The best order of 6 unequal inverse-square repellers in a linear harmonic trap

6 classical particles move on the x axis: 3 of kind A (charge q = 4, trap energy 0.5x²) and 3 of kind B (charge q = 9, trap energy 0.5x²). A pair at distance r adds qq′/r². Find the order in the ground state, and enclose its energy E₀.

Bounds, including the cost of other orders, are rounded outwards (lower ones down, upper ones up), and the closest rival's energy down and its slack up. Percentages come from the printed bounds.

Clusters first. Write each trap energy as kx²/2. The k total 6, so Lagrange's identity bounds the trap energy below by Σ_pairs kk′r²/12, and each pair can be minimized alone.
pair | number | energy | best r | minimum
AA | 3 | (1/12)r² + 16/r² | 3.722 | 2.3094
AB | 9 | (1/12)r² + 36/r² | 4.559 | 3.4641
BB | 3 | (1/12)r² + 81/r² | 5.584 | 5.1962
So E₀ ≥ 53.69. The sum of a triple's three such pair energies has the minimum (certified as below) AAA 8.485 (×1), AAB 10.830 (×9), BAB 13.583 (×9), BBB 19.092 (×1). Each pair lies in 4 triples, and dividing the total by 4 gives E₀ ≥ 61.82. The 15 clusters of 4, divided by 6, give 69.55. The 6 clusters of 5, divided by 4, give 77.20.

In a fixed order each pair energy is convex in x′ − x, so it lies above its tangent at trial positions, a constant force 2qq′/r³. The particles then decouple. With G the net force on one from the others, minimizing kx²/2 − Gx gives E ≥ E_trial − Σ (kx − G)²/(2k) for that whole order. Take BAAABB at −5.52, −2.89, −1.11, 0.61, 2.87, 6.03. For each later particle, a row gives the distance, the pair energy and the force on that particle.
B₁ | 2.63, 5.20464, 3.958 | 4.41, 1.85108, 0.839 | 6.13, 0.95804, 0.313 | 8.39, 1.1507, 0.274 | 11.55, 0.60719, 0.105
A₂ | 1.78, 5.04987, 5.674 | 3.5, 1.30612, 0.746 | 5.76, 1.08507, 0.377 | 8.92, 0.45245, 0.101
A₃ | 1.72, 5.40833, 6.289 | 3.98, 2.27267, 1.142 | 7.14, 0.70616, 0.198
A₄ | 2.26, 7.04832, 6.237 | 5.42, 1.22547, 0.452
B₅ | 3.16, 8.11168, 5.134
particle | G | kx | slack
B₁ | −5.489 | −5.52 | 0.00048
A₂ | −2.94 | −2.89 | 0.0013
A₃ | −1.116 | −1.11 | 1.8×10⁻⁵
A₄ | 0.659 | 0.61 | 0.0012
B₅ | 2.896 | 2.87 | 0.00034
B₆ | 5.99 | 6.03 | 0.00080
The rows' pair energies sum to 9.77165 + 7.89351 + 8.38716 + 8.27379 + 8.11168, and the trap adds 42.51225. The minimum for BAAABB is therefore in [84.9459, 84.9501].

trial for BAAABB | lower | upper | gap/E₀
equal spacing 2.3 from −5.75, matched to the equilibrium | −25 | 92 | 138%
equilibrium rounded to 0.1 | 84.39 | 84.98 | 0.69%
equilibrium rounded to 0.01 | 84.9459 | 84.9501 | 0.0049%
equilibrium rounded to 0.001 | 84.949673 | 84.949746 | 8.6×10⁻⁵%
Measured from the final upper bound, the cluster bounds leave 37%, 27%, 18% and 9.1%.

The closest rival, BAABAB, taken at −5.64, −3.02, −1.23, 0.93, 3.16, 5.79, has the unbalanced forces 0.012, 0.035, −0.082, 0.05, −0.006, 0.001, so it can't go below its energy less its slack, 86.799 − 0.006 = 86.793. Certifying all 10 orders (up to reflection) at their equilibria, in interval arithmetic, took 0.02 s.
rank | order | spacings | E, at least
1 | BAAABB | 2.62, 1.78, 1.72, 2.26, 3.15 | 84.949742
2 | BAABAB | 2.62, 1.79, 2.16, 2.23, 2.63 | 86.79
3 | ABAABB | 2.42, 2.25, 1.72, 2.25, 3.14 | 90.58
4 | ABABAB | 2.41, 2.26, 2.17, 2.22, 2.62 | 92.65
5 | ABBAAB | 2.40, 2.76, 2.15, 1.77, 2.61 | 93.14
6 | AABABB | 1.97, 2.18, 2.17, 2.26, 3.13 | 93.35
7 | AAABBB | 1.97, 1.75, 2.13, 2.76, 3.12 | 94.32
8 | AABBAB | 1.96, 2.17, 2.67, 2.20, 2.61 | 95.90
9 | ABABBA | 2.40, 2.25, 2.16, 2.74, 2.38 | 99.13
10 | AABBBA | 1.95, 2.15, 2.66, 2.73, 2.37 | 102.55
The first equilibrium's energy is at most 84.949743. So 84.949742 ≤ E₀ ≤ 84.949743, and the ground state is BAAABB. Any inequivalent order costs at least 1.8 more, about 2.1% of E₀.